Anticommutation bounds for Ising bonds with mixed axes in a field on a fan of 5 triangles

With Pauli matrices X, Y, Z on 7 sites, H is the sum of
3XᵢXⱼ on i–j = 3–4, 3–7, 4–5, 4–7, 5–6
3ZᵢZⱼ on i–j = 1–2, 1–7, 2–3, 2–7, 5–7, 6–7
−Zᵢ on every site
Bound its lowest eigenvalue E₀.

Bounds, including those on the stars' eigenvalues, are rounded outwards (lower ones down, upper ones up). Percentages come from the printed bounds.

The 18 terms alone give E₀ ≥ −11×3 − 7×1 = −40. If strings P anticommute in pairs, (Σ cP)² = Σ c². Split H into such groups, and add up their minima:
  3X₃X₄ + 3Z₂Z₃ ≥ −√18
  3X₃X₇ + 3Z₂Z₇ ≥ −√18
  3X₄X₅ + 3Z₅Z₇ ≥ −√18
  3X₄X₇ + 3Z₁Z₇ ≥ −√18
  3X₅X₆ + 3Z₆Z₇ ≥ −√18
  the 8 terms left, one by one, ≥ −10
So E₀ ≥ −5×√18 − 3 − 7×1 ≥ −31.214.

Halving some terms between two groups does better:
  1.5X₃X₄ + 3Z₂Z₃ ≥ −√11.25
  1.5X₃X₄ − Z₃ ≥ −√3.25
  1.5X₃X₇ + 3Z₁Z₇ ≥ −√11.25
  1.5X₃X₇ + 3Z₅Z₇ ≥ −√11.25
  1.5X₄X₅ − Z₄ ≥ −√3.25
  1.5X₄X₅ − Z₅ ≥ −√3.25
  1.5X₄X₇ + 3Z₂Z₇ ≥ −√11.25
  1.5X₄X₇ − Z₇ ≥ −√3.25
  1.5X₅X₆ + 3Z₆Z₇ ≥ −√11.25
  1.5X₅X₆ − Z₆ ≥ −√3.25
  3Z₁Z₂ ≥ −3
  −Z₁ ≥ −1
  −Z₂ ≥ −1
So E₀ ≥ −5×√11.25 − 5×√3.25 − 3 − 2×1 ≥ −30.785.

Or split H into stars, each with the field on a site and half of each of its bonds. Their lowest eigenvalues are at least −4 for {1}, −5.5 for {2}, −3.906 for {3,5}, −4.61 for {4}, −2.916 for {6} and −7.616 for {7}, so E₀ ≥ −32.454.

From above, take a stabilizer state with Z₁ = Z₃ = +1 and X₄X₅ = X₄X₇ = X₅X₆ = Z₁Z₂ = −1. Then Z₂Z₃ = Z₁Z₂·Z₁·Z₃ = −1 and Z₂ = Z₁Z₂·Z₁ = −1 (frustrated). The other 10 terms average 0, as each anticommutes with one of these (X₃X₄ with Z₃, X₃X₇ with Z₃, Z₁Z₇ with X₄X₇, Z₂Z₇ with X₄X₇, Z₅Z₇ with X₄X₅, Z₆Z₇ with X₄X₇, Z₄ with X₄X₅, Z₅ with X₄X₅, …). So E₀ ≤ −5×3 − 2×1 + 1 = −16.

Diagonalization certifies −18.22393 ≤ E₀ ≤ −18.22392. Relative to that upper bound, the groups are 69% off, the stars 78% and the stabilizer state 12%. A moment bound minimizes ⟨H⟩ requiring only ⟨O†O⟩ ≥ 0, for O in the span of 1 and:
  the 21 single Paulis (48 moments after symmetry): E₀ ≥ −24.840, 36% off
  the 18 terms, knowing only which anticommute (Lovász): E₀ ≥ −30.001, 65% off
  the terms, with their true products (108 moments): E₀ ≥ −19.274, 5.8% off
  + all strings on a site or bond (367 moments, 0.2 s): E₀ ≥ −18.2284, 0.025% off
  + products of touching terms (453 moments, 0.2 s): E₀ ≥ −18.22393, <0.001% off
  + products of any two terms (733 moments, 0.7 s): E₀ ≥ −18.22393, <0.001% off

Uncertified means of each type of term:
term | Lovász | last relaxation | a ground state
XX | −0.600 | −0.420 | −0.420
ZZ | −0.833 | −0.542 | −0.542
Z | 0.857 | 0.308 | 0.308